Stark shift of 2-silylpyridine at 2 kV/cm

Treat 2-silylpyridine (SMILES [SiH3]c1ccccn1) as a rigid rotor with principal axes a, b and c, ignoring nuclear spin. Its calculated dipole (B3LYP/def2-SVPD) is 1.91 D along the a axis and 1.64 D along the b axis. With no angular momentum about the field, a state is a function of the field's direction n = (x, y, z) in the frame (a, b, c). In GHz, with its rounded rotational constants, a coupling of 0.5034 per D·kV/cm and L = −i n×∇ on the unit sphere,

H = 5.5 L_x² + 1.53 L_y² + 1.21 L_z² − 1.92x − 1.65y.

Bound its lowest eigenvalue E, and how well 2 kV/cm orients the dipole. All claims are about this model, not about experiment.

Bounds, including derived ones and any figure marked "at least", are rounded outwards (lower ones down, upper ones up), and the field term's minimum is rounded down. Gaps and percentages come from the printed bounds.

The field term alone gives E ≥ −2.53159. To use the kinetic energy, take Barta's bound E ≥ min Hψ/ψ with ψ = exp(k·n). The linear part of this local energy is (2.74k_x − 1.92)x + (6.71k_y − 1.65)y, when k_z = 0, and the rest is −5.5(n×k)_x² − 1.53(n×k)_y² − 1.21(n×k)_z². Cancelling the linear part, with k ≈ (0.701, 0.246, 0), proves E ≥ −1.084. The better choice k = (0.5, 0.2, 0) has

Hψ/ψ ≈ −0.55x − 0.308y − 0.0484x² + 0.242xy − 0.3025y² − 0.6025z².

Add 0.603(x² + y² + z² − 1), which is zero, and complete the squares:

0.5546(x + 0.2182y − 0.4959)² + 0.2741(y − 0.3429)² + 0.0005z² − 0.7716.

Done in exact fractions, this gives E ≥ −0.772.

From above, k = (0.62, 0.23, 0) has |⟨n⟩| = coth 2|k| − 1/(2|k|) = 0.396739, with |k| = 0.661287, and energy (0.396739/0.661287)(1.37·0.62² + 3.355·0.23² − 1.92·0.62 − 1.65·0.23). Hence E ≤ −0.5194.

For a convergent ladder, keep the spherical harmonics up to J, and within the rest replace the field term by its minimum, about −2.53159. That lowers H and leaves only shell J + 1 coupled; higher shells lie above 1.21(J + 2)(J + 3) − 2.53159. At J = 0 the coupled levels solve E = −1.92²/[3(0.208 − E)] − 1.65²/[3(4.178 − E)], the rest of shell 1 lies at 4.498, and the bound is the least of all these.

J | lower | Ritz (upper) | gap/|E| | time
0 | −1.2 | 0 | 229% | 4 ms
1 | −0.530 | −0.504 | 5.0% | 4 ms
2 | −0.52311 | −0.52294 | 0.032% | 5 ms
3 | −0.52308236 | −0.52308201 | 6.7×10⁻⁵% | 5 ms
4 | −0.52308234 | −0.52308233 | 1.9×10⁻⁶% | 6 ms

So the exponentials miss E by 48% from below and 0.70% from above, and the ladder passes them at J = 1 and J = 2. Second-order perturbation theory, −(1.92²/2.74 + 1.65²/6.71)/3 = −0.5837, is too low by at least 0.060. Harmonic libration about the field, with quanta 2.475 and 4.036, gives half their sum less 2.53159, or 0.7239, too high by at least 1.2. Taken alone, the dipole along a gives [−0.40547, −0.40546] and the dipole along b gives [−0.13350, −0.13349]; their sum is too low by at least 0.015.

E is concave in the field, and its slope against the relative field is −√(1.92² + 1.65²)⟨cos⟩, for the angle between dipole and field. At 1.98 and 2.02 kV/cm it is at least −0.513611 and −0.532619, against at most −0.523082 midway. So (−0.513611 + 0.523082)/0.01 ≤ √(1.92² + 1.65²)⟨cos⟩ ≤ (−0.523082 + 0.532619)/0.01, and for 2-silylpyridine ⟨cos⟩ lies in [0.3741, 0.3768]. The last Ritz state has ⟨n⟩ = (0.374, 0.141, 0), uncertified, for a dipole along (0.758, 0.652, 0). The next eigenvalue of this H, 2.74 above E without a field, lies in [2.881143, 2.881144] by the last row's matrices, which is 3.40422 to 3.40423 above it.

Gaps and ratios use the printed bounds unless stated. Intermediate decimals and uncertified values are each rounded from full precision, but the libration estimate uses the printed ones. The comparisons with E use the table's best bounds, which are tighter than the worked exponentials'.